A particle in a hexomino with one partition

· A B ·
C D E F

A to F are unit squares. A wall of zero thickness stands between A and B. Bound the lowest eigenvalue λ of the continuum −∇² in the lettered region, with ψ = 0 on its walls. Where is the coarse lower bound's slack?

Bounds are rounded outwards (lower ones down, upper ones up). Gaps come from the printed bounds.

Enlarging the region lowers λ, so the enclosing 4×2 box gives λ ≥ π²(1/16 + 1/4) ≥ 3.084. Rounding it into a disc of the same area 6 also lowers it (Faber–Krahn), so λ ≥ 2.4048²π/6 ≥ 3.028. Along a wall-to-wall chord of length ℓ, the kinetic energy is at least π²/ℓ² per unit probability. Summed over the axis-parallel chords through a point, 1/ℓ² is 1/16 + 1/4 = 5/16 in D and E; 1/16 + 1 = 17/16 in C and F; 1/4 + 1 = 5/4 in A and B. So λ ≥ 5π²/16 ≥ 3.084.

The inscribed 4×1 rectangle CDEF gives λ ≤ 17π²/16 ≤ 10.49. A better trial state mixes the normalized ground states of three rectangles, each extended by zero: u₁ on CDEF (4×1, level 10.49), u₂ on AD (1×2, level 12.34) and u₃ on BE (1×2, level 12.34). Where they overlap, (∫uᵢuⱼ, ∫∇uᵢ·∇uⱼ) is (0.347, 1.08) for u₁u₂ and u₁u₃. These are rounded to the safe side, and ψ = 2u₁ + u₂ + u₃ has ∫ψ² ≥ 8.776 and ∫|∇ψ|² ≤ 75.28, so λ ≤ 8.578.

Hersch's method gives each shared edge its own number p, and adds p∫ψ² over that edge to the energy on one side and −p∫ψ² on the other, which changes nothing in total. Each square then separates into intervals with these Robin coefficients at their ends (∞ at walls), and λ is at least the lowest square's level. The table gives each interval's two coefficients and its ground state, with rounded constants and coordinates measured within the square, and adds up the exact levels, each rounded down.

square | x ends: ground state | y ends: ground state | level ≥
A | (∞, ∞): sin(πx) | (−1.9, ∞): sinh(1.80(1−y)) | 9.86 − 3.24 = 6.62
B | (∞, ∞): sin(πx) | (−1.9, ∞): sinh(1.80(1−y)) | 9.86 − 3.24 = 6.62
C | (∞, −1.9): sinh(1.80x) | (∞, ∞): sin(πy) | −3.24 + 9.86 = 6.62
D | (1.9, 0): cos(1.06(1−x)) | (∞, 1.9): sin(2.27y) | 1.12 + 5.14 = 6.26
E | (0, 1.9): cos(1.06x) | (∞, 1.9): sin(2.27y) | 1.12 + 5.14 = 6.26
F | (−1.9, ∞): sinh(1.80(1−x)) | (∞, ∞): sin(πy) | −3.24 + 9.86 = 6.62

Hence λ ≥ 6.26, set by D and E. Subdividing tightens this. Each row below uses the optimal p on its grid for the lower bound, and Rayleigh–Ritz with piecewise biquadratic functions for the upper one. Graded parts grow as 1:3:5:… from both ends.

parts per side | numbers p | functions | lower | upper | gap/upper | time
1 | 5 | 11 | 6.35 | 7.58 | 16% | 7 ms
2 equal | 34 | 69 | 6.43 | 7.37 | 13% | 10 ms
4 equal | 164 | 329 | 6.72 | 7.25 | 7.3% | 20 ms
8 equal | 712 | 1425 | 6.91 | 7.19 | 3.9% | 50 ms
8 graded | 712 | 1425 | 7.03 | 7.15 | 1.7% | 50 ms
16 graded | 2960 | 5921 | 7.102 | 7.139 | 0.52% | 0.2 s

The certificate's 6.26 closes 78% of the gap between the chords' 3.084 and the upper bound 7.139.

With undivided squares, the best p makes all 6 levels equal, and their Lagrange multipliers act as probabilities. On the best trial state the 6 inequalities have a total slack of 7.139 − 6.35 ≈ 0.79. The shares, uncertified, are:

square | multiplier | trial probability | slack
D, E (each) | 38.7% | 39.8% | 38.8%
A, B (each) | 8.4% | 7.0% | 8.8%
C, F (each) | 2.9% | 3.2% | 2.4%